Choosing moments to bound the energy of a seven-site cluster with 14 bonds in the Hubbard model

The seven sites have one orbital each, and the 14 bonds are 1–2–…–7, 2–4, 2–6, 2–7, 3–6, 3–7, 4–6, 4–7 and 5–7. The Hamiltonian is H = −t Σ hᵢⱼ + U Σ nᵢ↑nᵢ↓, where hᵢⱼ = Σσ (c†ᵢσ cⱼσ + h.c.) hops along a bond. Here t = 1 and U = 12, so energies are in units of t.

E₀ is the lowest energy of this finite lattice model with seven electrons. Which of 10 families of constraints raise a lower bound on it most cheaply?

Bounds are rounded outwards (lower ones down, upper ones up). Unless stated otherwise, gaps and percentages come from the printed numbers.

The one-electron levels are −4.464, −0.788, 0, 1 (twice), 1.335 and 1.917, so seven free electrons leave an open shell, with one in the two orbitals at 1, at a total of −9.50. With the interaction, the best determinant found gives E₀ ≤ −1.62070, and a Lanczos vector of spin 1/2 over 1225 determinants gives E₀ ≤ −1.99390. Their difference, 0.37320, serves as the correlation energy.

A ground state chosen with total Sᶻ = ½ makes the matrix ⟨A†B⟩ positive semidefinite for A, B in any list of operators, and has ⟨A†(Σnᵢ − 7)⟩ = ⟨A†(Sᶻ − ½)⟩ = 0, so the least ⟨H⟩ under these conditions is a lower bound. The first list has 1, cᵢσ, nᵢ, nᵢ↑nᵢ↓, cᵢ↑cᵢ↓, the spins Sᵢ and their adjoints. Averaging over the six permutations of the sites that preserve H leaves 155 unknown moments, and the bound is −8.75071. No state has the optimal moments found. They make site 2 empty, single and double with probabilities p₀ = 0.000, p₁ = 1.000 and p₂ = 0.000, for which Cauchy–Schwarz limits √(⟨h₁₂⟩² + ⟨h₂₃⟩² + ⟨h₂₄⟩² + ⟨h₂₆⟩² + ⟨h₂₇⟩²) to √(8p₁)(√p₀ + √p₂) = 0.00, yet they have √(1.583² + 0.802² + 0.358² + 0.358² + 0.358²) = 1.88.

At site 5 the equations of motion are
  [c₅↑, H] = −c₄↑ − c₆↑ − c₇↑ + 12n₅↓c₅↑,
  [n₅↓c₅↑, H] = 12n₅↓c₅↑ − (n₅↓c₄↑ − S⁻₅c₄↓ + c†₄↓c₅↑c₅↓) − (n₅↓c₆↑ − S⁻₅c₆↓ + c†₆↓c₅↑c₅↓) − (n₅↓c₇↑ − S⁻₅c₇↓ + c†₇↓c₅↑c₅↓).
They suggest some of these 10 candidates, each taken together with adjoints, spin-rotated images and i ↔ j:
- Hubbard operators: nᵢ↓cᵢ↑ on the 7 sites
- hops: Σσ c†ᵢσ cⱼσ on the 14 bonds
- spin-flip hops: c†ᵢ↑cⱼ↓ on the 14 bonds
- spin-dressed electrons: Sᶻᵢcⱼ↑ + S⁻ᵢcⱼ↓ on the 14 bonds
- charge-dressed electrons: nᵢcⱼ↑ on the 14 bonds
- pair-dressed holes: c†ⱼ↓cᵢ↑cᵢ↓ on the 14 bonds
- spin twists: Sᵢ×Sⱼ on the 14 bonds
- spin-dressed Hubbard operators: Sᶻᵢ(nⱼ↓ − ½)cⱼ↑ + S⁻ᵢ(nⱼ↑ − ½)cⱼ↓ on the 14 bonds
- distant spin dressings: Sᶻᵢcₖ↑ + S⁻ᵢcₖ↓ on the 6 pairs i, k two bonds apart
- three-site density matrices: ρ ⪰ 0 on the 23 connected triples

Each round tries every candidate left. The table gives the share of the remaining gap that it closes, and in brackets the moments that it adds. Of those that close at least 2% and a third of the round's largest share, the best per added moment is kept. A row ends when its family is kept. We stop after six rounds. Figures for sets whose bounds aren't printed use unrounded values.

candidate | round 1 | round 2 | round 3 | round 4 | round 5 | round 6
Hubbard operators | 79% (64)
hops | 59% (136) | 0% (114) | 3% (76) | 5% (60) | 10% (60) | 1% (24)
spin-flip hops | 3% (232) | 0% (210) | 3% (158) | 5% (138) | 10% (138) | 4% (56)
spin-dressed electrons | 0% (286) | 91% (318)
charge-dressed electrons | 71% (259) | 16% (275) | 13% (397) | 13% (475) | 12% (671) | 19% (456)
pair-dressed holes | 42% (232) | 5% (292) | 13% (410) | 14% (490) | 8% (658) | 22% (442)
spin twists | 0% (66) | 0% (66) | 14% (52) | 6% (42) | 14% (28) | 6% (14)
spin-dressed Hubbard operators | 0% (322) | 42% (318) | 52% (416) | 49% (525)
distant spin dressings | 0% (134) | 4% (162) | 63% (307)
three-site density matrices | 77% (1213) | 65% (1155) | 55% (941) | 26% (885) | 45% (709)

round | added | moments | largest block | seconds for the kept set | E₀ ≥ | gap/correlation energy
1 | Hubbard operators | 219 | 17 | 0.08 | −3.41638 | 381%
2 | spin-dressed electrons | 537 | 31 | 0.6 | −2.12785 | 36%
3 | distant spin dressings | 844 | 41 | 1.4 | −2.04383 | 13%
4 | spin-dressed Hubbard operators | 1369 | 60 | 3.7 | −2.01942 | 6.8%
5 | three-site density matrices | 2078 | 60 | 13 | −2.00794 | 3.8%
6 | pair-dressed holes | 2520 | 79 | 20 | −2.00492 | 3.0%

The spin-dressed electrons work together with the Hubbard operators: they raise the bound by under 0.001 in round 1, but by 1.28853 in round 2. Once the Hubbard operators are in, the gain from three-site density matrices falls from 5.199 to 0.931. Leaving one family out of the final set multiplies its gap by 45 (Hubbard operators), 12 (spin-dressed electrons), 2.1 (distant spin dressings), 2.7 (spin-dressed Hubbard operators), 2.1 (three-site density matrices) and 1.27 (pair-dressed holes).

Here are some uncertified moments of the optima found, beside the symmetry-averaged trial state's. Spin correlations are left out where the energy needn't fix them yet.

moment | round 1 | round 2 | round 6 | trial state
⟨n₁⟩ | 0.998 | 1.000 | 1.000 | 1.000
⟨n₂⟩ | 0.998 | 1.000 | 0.997 | 0.997
⟨n₃⟩ | 1.003 | 0.993 | 0.990 | 0.990
⟨n₄⟩ | 1.000 | 1.005 | 1.008 | 1.008
⟨n₅⟩ | 1.002 | 0.991 | 0.988 | 0.987
⟨n₁↑n₁↓⟩ | 0.008 | 0.012 | 0.011 | 0.011
⟨n₂↑n₂↓⟩ | 0.033 | 0.030 | 0.027 | 0.026
⟨n₃↑n₃↓⟩ | 0.026 | 0.020 | 0.018 | 0.018
⟨n₄↑n₄↓⟩ | 0.030 | 0.027 | 0.025 | 0.025
⟨n₅↑n₅↓⟩ | 0.023 | 0.018 | 0.016 | 0.016
⟨h₁₂⟩ | 0.418 | 0.561 | 0.514 | 0.506
⟨h₂₃⟩ | 0.430 | 0.126 | 0.069 | 0.050
⟨h₂₄⟩ | 0.389 | 0.289 | 0.291 | 0.293
⟨h₃₄⟩ | 0.385 | 0.344 | 0.369 | 0.373
⟨h₄₅⟩ | 0.434 | 0.381 | 0.377 | 0.377
⟨h₄₆⟩ | 0.371 | 0.114 | 0.027 | 0.017
⟨S₁·S₂⟩ | – | −0.589 | −0.527 | −0.517
⟨S₂·S₃⟩ | – | 0.059 | 0.121 | 0.146
⟨S₂·S₄⟩ | – | −0.186 | −0.236 | −0.248
⟨S₃·S₄⟩ | – | −0.320 | −0.380 | −0.391
⟨S₄·S₅⟩ | – | −0.320 | −0.378 | −0.384
⟨S₄·S₆⟩ | – | 0.071 | 0.213 | 0.230

With the multipliers checked in interval arithmetic, the families kept give −2.00492 ≤ E₀ ≤ −1.99390. For other values of U, here is the bracket with the first list and Hubbard operators, and the share of it that one more family closes.

U | −8 | −2 | 1 | 2 | 4 | 8 | 16
E₀ ≤ | −29.426 | −13.669 | −7.809 | −6.363 | −4.515 | −2.795 | −1.540
E₀ ≥ | −30.439 | −13.988 | −7.931 | −6.983 | −5.769 | −4.311 | −2.811
hops | 0% | 0% | 0% | <0.1% | 0% | 0% | 0%
spin-flip hops | 1% | 3% | 0% | 0% | 0% | 0% | 0%
spin-dressed electrons | 19% | 39% | 72% | 68% | 71% | 85% | 93%
charge-dressed electrons | 38% | 57% | 57% | 22% | 16% | 16% | 15%
pair-dressed holes | 28% | 23% | 14% | 12% | 8% | 6% | 6%
spin twists | 0% | 0% | 0% | 0% | 0% | 0% | 0%
spin-dressed Hubbard operators | 8% | 4% | 4% | 14% | 20% | 30% | 59%
distant spin dressings | 2% | 6% | 29% | 12% | 7% | 5% | 4%
three-site density matrices | 50% | 50% | 46% | 51% | 49% | 60% | 69%